Lower bounds from spin-reflection positivity for a ring of 13 sites in the attractive Hubbard model

The 13 sites have one orbital each, and the 13 bonds are 1–2–…–13 and 1–13. The Hamiltonian is H = −t Σ hᵢⱼ + U Σ nᵢ↑nᵢ↓, where hᵢⱼ = Σσ (c†ᵢσ cⱼσ + h.c.) hops along a bond. Here t = 1 and U = −6, so energies are in units of t.

E(N) is the lowest energy of this finite lattice model with N electrons. We certify E(8) and its even neighbours.

Bounds are rounded outwards (lower ones down, upper ones up), unless marked ≈. Differences and percentages come from the printed numbers, and errors marked < are rounded up.

Every multiplet of 8 electrons has a state with four of each spin. Its amplitudes form a 715×715 matrix W, indexed by the up and down occupations a and b. H acts as L(W) = TW + WT + D∘W, where T is the one-body operator for four spinless fermions, ∘ multiplies entries and D(a, b) = −6a·b. So D is minus a Gram matrix.

Replacing a Hermitian W by |W| can't raise that term and changes no other, so some lowest state has W₀ ⪰ 0 (Lieb). If W ≻ 0 and L(W) ⪰ eW, then E(8) tr(W₀W) = tr(W₀L(W)) ≥ e tr(W₀W). This matrix form of Barta's bound needs only 715×715 factorizations for 511,225 amplitudes. The one-electron levels are −2, −1.771 (twice), −1.136 (twice), −0.241 (twice), 0.709 (twice), 1.497 (twice) and 1.942 (twice). W = 1 has L(W) = 2T − 24, so the lowest four give e ≈ 2×(−6.678) − 24 = −37.356. The best determinant found gives −26.70260 and a converged Lanczos vector −28.38351. Errors below are measured from the latter, as shares of the correlation energy between the two, 1.68091.

The matrix exp(−βT) is a number-projected BCS state, and multiplying its entries by exp(−gD), a Gutzwiller factor, keeps it positive. With tr W² = 1 and δ = 10⁻⁷ added to the diagonal, the largest e and the Rayleigh quotient bracket E(8) (a dash is below −100):

β | g = 0 | g = 0.05 | g = 0.1 | g = 0.2 | g = 0.3
0.15 | [−32.5, −26.7] | [−33.6, −26.1] | [−34.4, −25.7] | [−35.7, −25.0] | [−36.4, −24.5]
0.3 | [−30.3, −27.74] | [−30.8, −27.44] | [−32.1, −26.9] | [−34.1, −25.8] | [−35.5, −25.0]
0.4 | [−43, −27.70] | [−29.36, −27.81] | [−30.9, −27.45] | [−33.2, −26.3] | [−34.9, −25.4]
0.7 | [–, −26.2] | [−45, −27.64] | [−29.5, −28.08] | [−31.3, −27.3] | [−33.5, −26.1]
1.5 | [–, −23.1] | [−74, −25.7] | [−41, −27.3] | [−32.3, −28.02] | [−32.2, −26.9]
3 | [–, −21.6] | [−86, −24.3] | [−52, −26.3] | [−37.9, −27.79] | [−35.7, −27.1]

The best lower bound here, at β = 0.4 and g = 0.05, errs by 58%, and the best upper bound, at β = 0.7 and g = 0.1, by 18%. Lanczos vectors grown from W = 1 needn't be positive, so δ is tuned for their lower bounds.

steps | least eigenvalue of W | δ | E(8) ≥ | error | E(8) ≤ | error
4 | −0.008 | 0.03 | −30.38 | 119% | −27.816 | 34%
8 | −0.006 | 0.03 | −30.39 | 119% | −28.262 | 7.2%
12 | −0.002 | 0.03 | −31.63 | 193% | −28.355 | 1.7%
16 | −2×10⁻⁴ | 0.003 | −30.44 | 122% | −28.3796 | 0.23%
24 | 5×10⁻⁵ | 3×10⁻⁴ | −28.89 | 30% | −28.38349 | 0.0012%
32 | 2×10⁻⁵ | 3×10⁻⁵ | −28.435 | 3.1% | −28.38351 | <0.0006%

After 74 Lanczos steps, W's eigenvalues begin 0.335, 0.335, 0.192, 0.192 and 0.181. With δ = 10⁻⁹ it proves −28.38353 ≤ E(8) ≤ −28.38351, in 6.2 s. Other sectors go the same way.

N | size of W | free electrons | E(N) ≥ | E(N) ≤ | E(N) − E(N − 2)
2 | 13 | −4.000 | −7.2112 | −7.2111 | –
4 | 78 | −7.542 | −14.3831 | −14.3830 | [−7.1720, −7.1718]
6 | 286 | −11.084 | −21.4630 | −21.4629 | [−7.0800, −7.0798]
8 | 715 | −13.356 | −28.3836 | −28.3835 | [−6.9207, −6.9205]
10 | 1287 | −15.628 | −35.0712 | −35.0711 | [−6.6877, −6.6875]

So at N = 8 the next pair costs 0.2328 to 0.2332 more than the last, against 0.000 for free electrons.